Bounds on the lowest ²Σ⁺ and ⁴Σ⁺ levels of three electrons on charges 5/2 and 3/4 at R = 3 bohr

Three electrons move in the continuum around fixed point charges: X(1) and X(2) are a distance R apart, where R = 3. In atomic units Ĥ = h₁ + h₂ + h₃ + 1/r₁₂ + 1/r₁₃ + 1/r₂₃, with h = −∇²/2 − (5/2)/r_X(1) − (3/4)/r_X(2). Energies omit the Coulomb energy among the centres, (15/8)/3 = 0.625. The point group is C∞v, of whose rotations about the z axis only multiples of 45° are used to sort the states. In each of the sectors ²Σ⁺ (totally symmetric) and ⁴Σ⁺, the levels are E₀ ≤ E₁ ≤ …, with each multiplet counted once. Enclose E₀.

Bounds are rounded outwards (lower ones and ρ down, upper ones up). Percentage gaps come from the printed numbers.

The simplest bound unites the centres. With the hydrogen-like g_A = −∇²/2 − 3.25/r_A, h = (10/13)g_X(1) + (3/13)g_X(2), so dropping the repulsion and filling each g's shells gives at least −11.8828125 for doublets (1s² 2s) and −7.921875 for quartets (1s 2s 2p). The states of h below −0.26 are counted by the eigenvalues above 1 of its Birman–Schwinger kernel. Expanding that in 1300 Sturmians, with a bound on the rest, shows that eigenvalue number 31 is at most 0.953, so there are only 30: 10×σ + 6×π + 3×δ + φ. Gaussian orbitals |i⟩ approximate those, and 6×σ + 3×π + δ more allow for correlation. Bounds on their residuals prove h ≥ Σ eᵢ|i⟩⟨i| − 0.26(1 − P), where P projects on all 44. These are the main ones used below, with their radius about the centre of charge, their mean inverse distance from each kind of centre (which shows where they sit) and their e:

orbital | √⟨r²⟩ | ⟨1/r_X(1)⟩ | ⟨1/r_X(2)⟩ | e
1σ | 0.973 | 2.50 | 0.33 | −3.377
2σ | 2.10 | 0.55 | 0.71 | −1.206
1π | 2.18 | 0.64 | 0.32 | −1.013
3σ | 2.74 | 0.65 | 0.24 | −0.958
4σ | 2.9 | 0.46 | 0.67 | −0.747
5σ | 4.5 | 0.29 | 0.31 | −0.546
1δ | 3.9 | 0.31 | 0.25 | −0.521
1φ | 6.2 | 0.19 | 0.17 | −0.314

Without repulsion a configuration has its bare energy, the sum of its e. Bazley's projection restores part of the repulsion: by Cauchy–Schwarz, 1/r₁₂ is at least the operator that is (Q r₁₂ Q)⁻¹ on a set Q of orbital pairs and 0 elsewhere. One use of it is to split Ĥ into pairs, as half the sum of hᵢ + hⱼ + 2/rᵢⱼ. Each term is then above −3.808 (³Σ⁺) as a triplet and −4.306 (¹Σ⁺) as a singlet. That gives (3/4)(−3.808 − 4.306) ≥ −6.086 for doublets, which have on average 3/2 pairs of each kind, and (3/2)(−3.808) ≥ −5.712 for quartets, whose three pairs are all triplets. With the three projected repulsions kept together, a state with an electron outside P is only known to lie above the other two electrons' bound plus that electron's −0.26. That is a ceiling on the bounds, at −5.418 − 0.26 = −5.678 for doublets and −4.158 − 0.26 = −4.418 for quartets. With all pairs in Q, the sectors with the lowest bounds are:

sector | lowest configuration | bare | configurations | E₀ ≥
²Σ⁺ | (1σ)² 2σ | −3.377 − 3.377 − 1.206 = −7.960 | 3328 | −5.843
²Π | (1σ)² 1π | −3.377 − 3.377 − 1.013 = −7.767 | 4741 | ceiling
²Δ | (1σ)² 1δ | −3.377 − 3.377 − 0.521 = −7.275 | 3508 | ceiling
²Φ | (1σ)² 1φ | −3.377 − 3.377 − 0.314 = −7.068 | 2349 | ceiling
⁴Σ⁺ | 1σ 2σ 3σ | −3.377 − 1.206 − 0.958 = −5.541 | 1412 | −4.438
⁴Π | 1σ 2σ 1π | −3.377 − 1.206 − 1.013 = −5.596 | 2245 | ceiling
⁴Σ⁻ | 1σ (1π)² | −3.377 − 1.013 − 1.013 = −5.403 | 1076 | ceiling
⁴Δ | 1σ 2σ 1δ | −3.377 − 1.206 − 0.521 = −5.104 | 1628 | ceiling
⁴Φ | 1σ 1π 1δ | −3.377 − 1.013 − 0.521 = −4.911 | 1085 | ceiling

The next bare energies in ²Σ⁺ are (1σ)² 3σ at −7.712, (1σ)² 4σ at −7.501 and (1σ)² 5σ at −7.300. The next bare energies in ⁴Σ⁺ are 1σ 2σ 4σ at −5.330, 1σ 2σ 5σ at −5.129 and 1σ 3σ 4σ at −5.082. With Q limited to pairs of the lowest orbitals (20 s in all), the ceiling and the first two levels' bounds are:

orbitals | ²Σ⁺ ceiling | E₀ ≥ | E₁ ≥ | ⁴Σ⁺ ceiling | E₀ ≥ | E₁ ≥
2 | −5.863 | −6.562 | −6.351 | −4.651 | −5.139 | −5.084
4 | −5.861 | −6.560 | −6.349 | −4.596 | −5.139 | −5.084
5 | −5.844 | −6.332 | −6.131 | −4.439 | −4.927 | −4.726
8 | −5.838 | −6.125 | −6.042 | −4.435 | −4.722 | −4.639
13 | −5.835 | −6.039 | −6.008 | −4.431 | −4.635 | −4.553
18 | −5.829 | −6.002 | −5.883 | −4.430 | −4.484 | −4.459
30 | −5.826 | −5.999 | ceiling | −4.429 | −4.457 | ceiling
36 | −5.796 | −5.965 | ceiling | −4.424 | −4.449 | ceiling
44 | −5.678 | −5.843 | ceiling | −4.418 | −4.438 | ceiling

For a normalized ψ of K symmetrized correlated Gaussians, λ = ⟨Ĥ⟩ is an upper bound and r = (Ĥ − λ)ψ is the residual. If λ < ρ ≤ E₁, then (Ĥ − E₀)(Ĥ − ρ) ≥ 0, which gives Temple's E₀ ≥ λ − ‖r‖²/(ρ − λ). Even with half its kinetic energy, h is certified to stay above −6.9. So with T the electrons' kinetic energy and any s > 0, Ĥ + c ≥ (T + s)/2 for c = 20.7 + s/2. Dividing the product by Ĥ + c discounts the residual's short wavelengths, and gives the weighted bound E₀ ≥ λ − μ(ρ + c)/(ρ − λ) for a certified μ ≥ 2⟨r|(T + s)⁻¹|r⟩. Both norms are rounded up far enough to cover the rounding of λ.

²Σ⁺ has ρ = −5.678, s = 5 and c = 23.2:

K | λ | ‖r‖² | μ | Temple's bound | weighted bound | seconds
4 | −5.686 | 12.2 | 0.120 | −1530.7 | −268.516 | 0.1
8 | −5.734 | 6.45 | 0.0361 | −121.0 | −17.030 | 0.3
16 | −5.754 | 4.94 | 0.0147 | −70.8 | −9.144 | 0.6
32 | −5.761 | 2.91 | 0.00444 | −40.9 | −6.699 | 1.8
64 | −5.763 | 1.49 | 0.00101 | −23.3 | −5.972 | 6.0
128 | −5.7639 | 0.748 | 0.000185 | −14.48 | −5.8017 | 22
256 | −5.76402 | 0.394 | 3.00×10⁻⁵ | −10.35 | −5.77014 | 93

In the last row ρ − λ = 0.08602, so the weighted bound subtracts 3.00×10⁻⁵·17.522/0.08602 ≤ 0.00612.

⁴Σ⁺ has ρ = −4.418, s = 5 and c = 23.2:

K | λ | ‖r‖² | μ | Temple's bound | weighted bound | seconds
4 | −4.373 | 8.27 | 0.0626 | no bound | no bound | 0.1
8 | −4.399 | 3.67 | 0.0220 | no bound | no bound | 0.3
16 | −4.418 | 3.71 | 0.0151 | no bound | no bound | 0.7
32 | −4.426 | 2.15 | 0.00479 | −273.2 | −15.672 | 2.0
64 | −4.4295 | 1.37 | 0.00133 | −123.6 | −6.6017 | 6.1
128 | −4.4301 | 0.719 | 0.000312 | −63.9 | −4.9144 | 21
256 | −4.4302 | 0.476 | 7.15×10⁻⁵ | −43.5 | −4.5403 | 81

In the last row ρ − λ = 0.0122, so the weighted bound subtracts 7.15×10⁻⁵·18.782/0.0122 ≤ 0.1101.

Here are the lower bounds together. In brackets is each one's gap to the best upper bound, relative to the ionization energy (the ion's ground energy, from a separate trial function, less this level's upper bound: −5.344 + 5.764 = 0.420 for ²Σ⁺) and the mean electron repulsion (0.925 for ⁴Σ⁺).

method | ²Σ⁺ | ⁴Σ⁺
united centres | −11.883 (1457%) | −7.922 (377%)
bare | −7.960 (523%) | −5.541 (120%)
pairs | −6.086 (77%) | −5.712 (139%)
Bazley, 44 orbitals | −5.843 (19%) | −4.438 (0.84%)
Temple | −10.35 (1092%) | −43.5 (4224%)
weighted | −5.77014 (1.5%) | −4.5403 (12%)
E₀ ∈ | [−5.77014, −5.76402] | [−4.438, −4.4302]

⁴Σ⁺ − ²Σ⁺ is in [1.32602, 1.33994], and the first row whose bound on ⁴Σ⁺ proves that order is "bare". The lowest doublet is ²Σ⁺, as the same methods give at least −5.678 in every other sector. The lowest quartet is ⁴Σ⁺, as the same methods give at least −4.418 in every other sector. The last trial functions have these means, which are not bounds (Σ runs over the electrons or their pairs, and equivalent centres are averaged):

state | kinetic energy | r₁₂ | Σ1/rᵢⱼ | Σ1/r_X(1) | Σ1/r_X(2)
²Σ⁺ | 5.217 | 2.71 | 1.898 | 4.708 | 1.479
⁴Σ⁺ | 3.876 | 3.99 | 0.925 | 3.281 | 1.369